A Delsarte–Yudin test of the axes through a cyclic code of length 14 and dimension 8 over GF(2) as a ground state of 1/(r² + 2) on ℝP¹³

N = 128 undirected axes in ℝ¹⁴ act as classical particles. Two at an angle θ have the distance r = sin θ. The energy E sums 1/(r² + 2) over all 8128 pairs, and E₀ is its minimum. The candidate is the axes through the sequences of length 14 over GF(2) that obey the linear recurrence with characteristic polynomial z⁸ + z⁶ + z⁴ + 1, with each symbol replaced by ±1 and the whole vector normalized.

Bounds are rounded outwards (lower ones down, upper ones up). Unlike other decimals, differences from a bound (also as percentages) use its printed value.

Words that differ in w places have the inner product 1 − (1/7)w. The code is linear, and listing it gives each word's partners as 14 at w = 3, 14 at w = 4, 49 at w = 6, 100 at w = 7, 49 at w = 8, 14 at w = 10, 14 at w = 11, 1 at w = 14. Opposite points share an axis, so the counts at ± each inner product are added and halved.

With t = cos²θ, a pair has f(t) = 1/(3 − t). The zonal polynomials of ℝP¹³ are P₁ = (14t − 1)/13, P₂ = (96t² − 32t + 1)/65, P₃ = (528t³ − 360t² + 54t − 1)/221, … Decimals are calculated from unrounded values, and then rounded.
t | partners n | f | P₁ | P₂ | P₃
0 | 50 | 1/3 | −1/13 | 1/65 | −1/221
1/49 | 49 | 49/146 | −5/91 | 929/156065 | −0.00019642
9/49 | 14 | 49/138 | 11/91 | −787/31213 | 5309/26000429
16/49 | 14 | 49/131 | 25/91 | 1889/156065 | −0.015243
So E/N = ½ Σ n f = 21.65976. The candidate's structure factors S_k = 1 + Σ n P_k are S₁ = 0, S₂ = 41856/22295, S₃ = 0.55358, so it's a 1-design. Any configuration's S_k are sums of squares, and for h = Σ c_k P_k,
2E/N = 128c₀ − h(1) + Σ n (f − h) + Σ_(k≥1) c_k S_k.
A bound needs h ≤ f and c₁, c₂, … ≥ 0.

Interpolating f at its own 0, 1/49, 1/49, 9/49, 9/49, 16/49, 16/49 gives Newton coefficients 1/3, 49/438, 2401/63948, 0.0133316, 0.004733683, 0.001770614, 0.0006622908, and h = 0.341818 + 0.1163121 P₁ + 0.03214871 P₂ + 0.007670301 P₃ + 0.001624711 P₄ + 0.000294744 P₅ + (3.532972×10⁻⁵) P₆. It proves E₀/N ≥ 21.6264, and misses the candidate by (c₂S₂ + c₃S₃ + c₄S₄ + c₅S₅ + c₆S₆)/2 ≈ 0.0334.

In an ideal 2-design, the 127 partners would have Σt = 57/7, Σt² = 5/7. Radau quadrature puts them at 0 and the root of 57t − 5, with weights 34.17, 92.83. The divided differences of f at 0, 5/57, 5/57 are
order 0: 1/3, 57/166, 57/166
order 1: 19/166, 3249/27556
order 2: 1083/27556
Newton's products expand as
t = 1/14 + (13/14) P₁
t(t − 5/57) = 13/1824 + (13/57) P₁ + (65/96) P₂
So h = 0.341789 + (11115/96446) P₁ + (23465/881792) P₂. The slack f − h = (1083/27556)t(t − 5/57)²/(3 − t) is nonnegative on [0, 1). Hence E₀/N ≥ (128c₀ − h(1))/2 ≈ (128 × 0.341789 − 19991/41334)/2, and
21.6326 ≤ E₀/N ≤ 21.6598.

These bounds differ by 0.0272, which is 60% of the 0.0457 saved over random positions. Of the slack, 0.1% comes from t = 1/49, 0.6% from t = 9/49, 7.1% from t = 16/49 and 92.2% from S₂. The candidate is not a ground state: numerical descent reaches a verified E/N ≤ 21.6335, which is below the candidate's E/N by 0.0263, or 97% of the gap. So 21.6326 ≤ E₀/N ≤ 21.6335.

Lower degrees give 21.628 (degree 1, contacts at 0.064).